Weighted clusters for a compass-type model on a bond-depleted triangular lattice, K = (1, 0.6, 0.8)

Spins 1/2 with Pauli matrices σ = (X, Y, Z) sit on an infinite triangular lattice with 1/4 of its bonds removed. Its 2D cell has four sites (A, B1 to B3), and B2(0,−1) is B2 shifted by (0,−1) cells. Each cell's nine bonds form three symmetry classes:
class 1, K₁ = 1: x-bonds B1–B2, B1–B3, B2–B3 (making triangles)
class 2, K₂ = 0.6: y-bonds A–B1, A–B2(0,−1), A–B3(−1,0) (making three-arm stars)
class 3, K₃ = 0.8: x-bonds A–B1(0,−1), A–B2(−1,0), A–B3 (making three-arm stars)
H = Σ K σᵞᵢσᵞⱼ counts each bond once. Here γ is the bond's own axis. Bound the ground-state energy per site, e.

Bounds are rounded outwards (lower ones down, upper ones up). Gaps and percentages come from the printed numbers.

Let k₁, k₂, k₃ be the means of ⟨σᵞσᵞ⟩ over each class. Then e = 0.75 k₁ + 0.45 k₂ + 0.6 k₃. A site's half of its bonds splits by axis into anticommuting sums, with norms (1.2, 0.9) at A and (1.4, 0.3) at B1. Their squares add, so e ≥ −(1/4)√(1.2² + 0.9²) − (3/4)√(1.4² + 0.3²) ≥ −1.4489.

Any state bounds e from above. These repeat a unit along the given cell vectors, perhaps with commuting or disjoint gates on top, so that interval arithmetic can evaluate them on the infinite lattice.
optimized unit | repeated by | e ≤
eight unentangled spins | (1,0) (1,−2) | −0.85 + 10⁻⁶
eight spins with 18 commuting gates exp(−iθSᶻSᶻ), one a bond, in local axes | (1,0) (1,−2) | −0.8871
one 16-site cluster | (2,0) (0,2) | −0.8759
one 12-site cluster joined by three 4-site gates | (1,1) (1,−2) | −0.8884

For Anderson's cluster bound, spread one cell's total couplings, 3 for k₁, 1.8 for k₂ and 2.4 for k₃, over the matching terms in a cluster, to make an operator W. Averaged over its symmetry copies, ⟨W⟩ = 4e in the ground state, so e ≥ λ/4 for its lowest eigenvalue λ. The weights can be tuned, and other terms added with weights that cancel over equivalent places, since neither changes that average. These are six of 48 clusters tried with tuned weights, each the best trade-off of bound and simplicity in its size range, except IV, picked as a weaker contrast:
I, B1 with its four neighbours: B1, A, B3, B2, A(0,1)
II, B1 with its four neighbours and two further sites: B1, A, B3, B2, A(0,1), A(1,0), B3(−1,1)
III, B1 with its four neighbours and four further sites: B1, A, B3, B2, A(0,1), A(1,0), B3(−1,1), B2(−1,1), B2(0,−1)
IV, a hexagon with three of its twelve neighbours: A, B1, A(0,1), B3(−1,1), A(−1,1), B2(−1,0), B2, B3(−1,0), B1(−1,1)
V, B1 with its four neighbours and five further sites: B1, A, B3, B2, A(0,1), A(1,0), B3(−1,1), B2(−1,1), B2(−1,0), B2(0,−1)
VI, a class-1 triangle with its three neighbours and six further sites: B1, B2, B3, A, A(1,0), A(0,1), B2(−1,0), B3(0,1), B1(1,−1), B1(0,1), B3(−1,0), B2(1,−1)

The table has certified lower bounds on e, with the number of free weights in brackets. The gap is from a row's best bound to the best trial state's energy, relative to that energy's magnitude, 0.8884.
cluster | sites | bonds by class | equal weights | tuned weights | added pair terms | added four-site terms | gap | seconds
I | 5 | 3+2+2 | −0.9666 | −0.9369 (4) | −0.9362 (15) | −0.9357 (36) | 5.3% | 0.1
II | 7 | 3+4+3 | −0.9355 | −0.9216 (7) | −0.9199 (33) | not run | 3.5% | 0.2
III | 9 | 4+5+4 | −1.0460 | −0.9103 (10) | −0.9083 (57) | not run | 2.2% | 3
IV | 9 | 3+6+3 | −1.3825 | −1.3814 (1) | −1.2042 (3) | not run | 36% | 0.3
V | 10 | 4+5+5 | −1.0379 | −0.9079 (11) | −0.9061 (78) | not run | 2.0% | 7
VI | 12 | 6+6+6 | −1.1508 | −0.9048 (3) | −0.9047 (9) | not run | 1.8% | 5
On VI, tuned weights close 94% of the gap from −1.1508 and added pair terms 0.038%. The 7 sites of II beat the 9 of IV by 0.2843.

Number the sites of VI from 1 to 12. Each row's terms share its weight evenly.
for | terms | equal weight | mean in a ground state of that W | tuned weight
k₁ | 1–2, 1–3, 2–3 | 1.5 | −0.327 | 3
k₁ | 7–11, 8–10, 9–12 | 1.5 | −0.971 | 0
k₂ | 1–4, 2–6, 3–5 | 0.9 | −0.223 | 1.3
k₂ | 4–11, 5–12, 6–10 | 0.9 | −0.236 | 0.5
k₃ | 1–6, 2–5, 3–4 | 1.2 | −0.923 | 2.1
k₃ | 4–7, 5–9, 6–8 | 1.2 | −0.948 | 0.3
Equal weights let k₁ be −0.971 on 7–11 but −0.327 on the equivalent 1–2. Tuning gives these two terms the weights 0 and 1.0, and both means become −0.327 in a mixture of the tuned W's lowest states. With these rounded weights, interval Cholesky factorization proves W ≥ −3.6194, so e ≥ −0.9049. The table's −0.9048 comes from a separate certificate, with the weights tuned to seven decimals.

The best lower bound is the table's entry for VI with added pair terms, whose certificate isn't printed. So −0.9047 ≤ e ≤ −0.8884, which is 0.0384 to 0.0547 below the unentangled state's −0.85. Diagonalizing 16 sites with periods (2,−2) (1,1) gives an uncertified −0.8887.
uncertified mean | optimum of cluster VI | best trial state | difference × coefficient in e
k₁ | −0.3264 | −0.3286 | −0.0017
k₂ | −0.2720 | −0.1789 | 0.0419
k₃ | −0.8957 | −0.9359 | −0.0241
The last column adds up to 0.0161, which differs from cluster VI's gap of 0.0163 owing to rounding.

Retuning cluster V, without added terms, at other values of K₃ gives these bounds, beside its uncertified means:
K₃ | e ≥ | k₁ | k₂ | k₃
0.2 | −0.6273 | −0.30 | −0.80 | −0.29
0.4 | −0.6823 | −0.31 | −0.66 | −0.51
0.6 | −0.7813 | −0.32 | −0.42 | −0.78
1 | −1.0451 | −0.33 | −0.22 | −0.93
1.2 | −1.1871 | −0.33 | −0.18 | −0.96
1.6 | −1.4775 | −0.33 | −0.13 | −0.98
Used as a trial state at another K₃, the original ground state has energy e + (0.75 k₃)(K₃ − 0.8), which can't be below that row's bound. Since e ≤ −0.8884, K₃ = 1.6 gives k₃ ≥ (−1.4775 + 0.8884)/0.6 ≥ −0.982 and K₃ = 0.6 gives k₃ ≤ (−0.7813 + 0.8884)/(−0.15) ≤ −0.714.